Handy–Bessis bounds for the double well x¹⁰ − 3x⁸ − 0.1x²

A particle on the whole line has H = p² + V, with V = x¹⁰ − 3x⁸ − 0.1x² and ħ = 2m = 1. V has local minima of −20.1 at x ≈ ±1.55; a local maximum of 0 at x = 0. Bound the lowest level, E₀.

Bounds, including derived ones, are rounded outwards (lower ones down, upper ones up). Widths come from the printed numbers, and keep two significant digits.

The lowest state has no node, so μₜ = ∫xᵗψ dx are the moments of a positive measure. For a test function h, (H − E)h = R with
  R = −h″ + (x¹⁰ − 3x⁸ − 0.1x² − E)h.
At E = E₀, ∫Rψ dx = 0. Taking h = xᵗ for even t gives
  μₜ₊₁₀ − 3μₜ₊₈ − 0.1μₜ₊₂ − Eμₜ − t(t − 1)μₜ₋₂ = 0
With μ₀ = 1, in terms of E, μ₂, μ₄, μ₆ and μ₈,
  μ₁₀ = E + 0.1μ₂ + 3μ₈
  μ₁₂ = 2 + 3E + 0.3μ₂ + Eμ₂ + 0.1μ₄ + 9μ₈
  μ₁₄ = 6 + 9E + 12.9μ₂ + 3Eμ₂ + 0.3μ₄ + Eμ₄ + 0.1μ₆ + 27μ₈
  μ₁₆ = 18 + 27E + 38.7μ₂ + 9Eμ₂ + 30.9μ₄ + 3Eμ₄ + 0.3μ₆ + Eμ₆ + 81.1μ₈
  μ₁₈ = 54 + 81.1E + 116.11μ₂ + 27Eμ₂ + 92.7μ₄ + 9Eμ₄ + 56.9μ₆ + 3Eμ₆ + 243.6μ₈ + Eμ₈

Their Hankel matrix must be positive. For instance,
  μ₆μ₁₀ − μ₈² = Eμ₆ + 0.1μ₂μ₆ + 3μ₆μ₈ − μ₈² ≥ 0
  μ₈μ₁₂ − μ₁₀² = −E² − 0.2Eμ₂ + 2μ₈ − 3Eμ₈ − 0.01μ₂² − 0.3μ₂μ₈ + Eμ₂μ₈ + 0.1μ₄μ₈ ≥ 0
Where that fails, some h has R > 0, which the integral above forbids at E₀. At E = −11,
  h = x⁸ − 9x⁶ + 26x⁴ − 27x² + 15
  h″ = 56x⁶ − 270x⁴ + 312x² − 54
  R = x¹⁸ − 12x¹⁶ + 53x¹⁴ − 105x¹² + 95.9x¹⁰ − 33.1x⁸ − 157.6x⁶ + 558.7x⁴ − 610.5x² + 219
R is positive, with minimum 4.7 at x ≈ ±1.52. As h > 0 too, the local energy E + R/h exceeds E, and E₀ > −11 (Barta).
At E = −2,
  h = x¹² − 12x¹⁰ + 50x⁸ − 80x⁶ + 38x⁴ − 20x² − 3
  h″ = 132x¹⁰ − 1080x⁸ + 2800x⁶ − 2400x⁴ + 456x² − 40
  R = x²² − 15x²⁰ + 86x¹⁸ − 230x¹⁶ + 277.9x¹⁴ − 130.8x¹² − 104x¹⁰ + 1197x⁸ − 2963.8x⁶ + 2478x⁴ − 495.7x² + 34
R is positive, with minimum 5.3 at x ≈ ±0.356. Here h changes sign at x ≈ ±1.86. Kept only where h < 0, so that hR < 0, the test function is a trial state of energy below E, so E₀ < −2.
The table has the best bounds found as more moments are used, each with an exactly checked h. Diagonalization guides the search for E. The interval's width is relative to the first excitation energy, E₁ − E₀ ≈ 0.0441.

moments up to | largest parity block | E₀ | width | seconds
x¹⁰ | 3 | ≥ −20.200 | — | 0.02
x¹² | 4 | ≥ −20.200 | — | 0.02
x¹⁴ | 4 | ≥ −20.000 | — | 0.03
x¹⁶ | 5 | [−16.260, 0.829] | 390 | 0.04
x²⁰ | 6 | [−9.009, −0.241] | 200 | 0.03
x²⁴ | 7 | [−8.038, −4.145] | 88 | 0.04
x²⁸ | 8 | [−5.975, −4.618] | 31 | 0.05
x³² | 9 | [−5.907, −5.500] | 9.2 | 0.05
x⁴⁰ | 11 | [−5.630, −5.597] | 0.75 | 0.09

Any positive factor may multiply both the measure and the test function, which changes the recursion. With moments up to x⁴⁰, and factors scaled to the diagonalized state's size:

factor | E₀ | width
exp(−0.06x²) | [−5.630, −5.597] | 0.75
exp(−0.14x²) | [−5.630, −5.596] | 0.77
exp(−0.4x²) | [−5.620, −5.589] | 0.70
exp(−0.014x⁴) | [−5.628, −5.598] | 0.68
exp(−0.03x⁴) | [−5.624, −5.598] | 0.59
exp(−0.1x⁴) | [−5.611, −5.594] | 0.39

With the factor exp(−0.1x⁴),
  R = −h″ + 0.8x³h′ + (x¹⁰ − 3x⁸ − 0.16x⁶ + 1.1x² − E)h
  μₜ₊₁₀ − 3μₜ₊₈ − 0.16μₜ₊₆ + 0.1(8t + 11)μₜ₊₂ − Eμₜ − t(t − 1)μₜ₋₂ = 0

moments up to | E₀ with this factor | width | seconds
x¹⁰ | ≥ −19.500 | — | 0.03
x¹² | [−16.630, 0.920] | 400 | 0.04
x¹⁴ | [−16.630, 0.829] | 400 | 0.04
x¹⁶ | [−16.630, −0.204] | 370 | 0.05
x²⁰ | [−7.689, −0.390] | 170 | 0.05
x²⁴ | [−7.136, −4.678] | 56 | 0.07
x²⁸ | [−5.936, −5.166] | 17 | 0.09
x³² | [−5.706, −5.489] | 4.9 | 0.1
x⁴⁰ | [−5.611, −5.594] | 0.39 | 0.2

Together, these bounds put E₀ in [−5.611, −5.598].

Let E* be the lowest level for odd states. With test functions x exp(−0.1x⁴) h,
  R = −h″ + (0.8x³ − 2x⁻¹)h′ + (x¹⁰ − 3x⁸ − 0.16x⁶ + 1.9x² − E)h
  μₜ₊₁₀ − 3μₜ₊₈ − 0.16μₜ₊₆ + 0.1(8t + 19)μₜ₊₂ − Eμₜ − t(t + 1)μₜ₋₂ = 0
  μ₁₀ = E − 1.9μ₂ + 0.16μ₆ + 3μ₈
  μ₁₂ = 6 + 3E − 5.7μ₂ + Eμ₂ − 3.5μ₄ + 0.48μ₆ + 9.16μ₈
  μ₁₄ = (22500 + 11450E + 3245μ₂ + 3750Eμ₂ − 13125μ₄ + 1250Eμ₄ − 4543μ₆ + 34950μ₈)/1250
At E = −10,
  h = x⁸ − 10x⁶ + 32x⁴ − 37x² + 22
  h′ = 8x⁷ − 60x⁵ + 128x³ − 74x
  h″ = 56x⁶ − 300x⁴ + 384x² − 74
  R = x¹⁸ − 13x¹⁶ + 61.84x¹⁴ − 131.4x¹² + 136.18x¹⁰ − 117.08x⁸ − 12.32x⁶ + 610.5x⁴ − 968.2x² + 442
R is positive, with minimum 7.0 at x ≈ ±1.54. Also h > 0, so E* > −10.
At E = −3,
  h = x¹² − 14x¹⁰ + 70x⁸ − 150x⁶ + 150x⁴ − 115x²
  h′ = 12x¹¹ − 140x⁹ + 560x⁷ − 900x⁵ + 600x³ − 230x
  h″ = 132x¹⁰ − 1260x⁸ + 3920x⁶ − 4500x⁴ + 1800x² − 230
  R = x²² − 17x²⁰ + 111.84x¹⁸ − 357.76x¹⁶ + 600.3x¹⁴ − 676.6x¹² + 704x¹⁰ + 763.4x⁸ − 4725x⁶ + 6347.5x⁴ − 3345x² + 690
R is positive, with minimum 4.2 at x ≈ ±1.24. Here h changes sign at x ≈ ±1.90, so E* < −3.
Moments up to x⁴⁰ put E* in [−5.566, −5.5556], and E* − E₀ in [0.0320, 0.0554].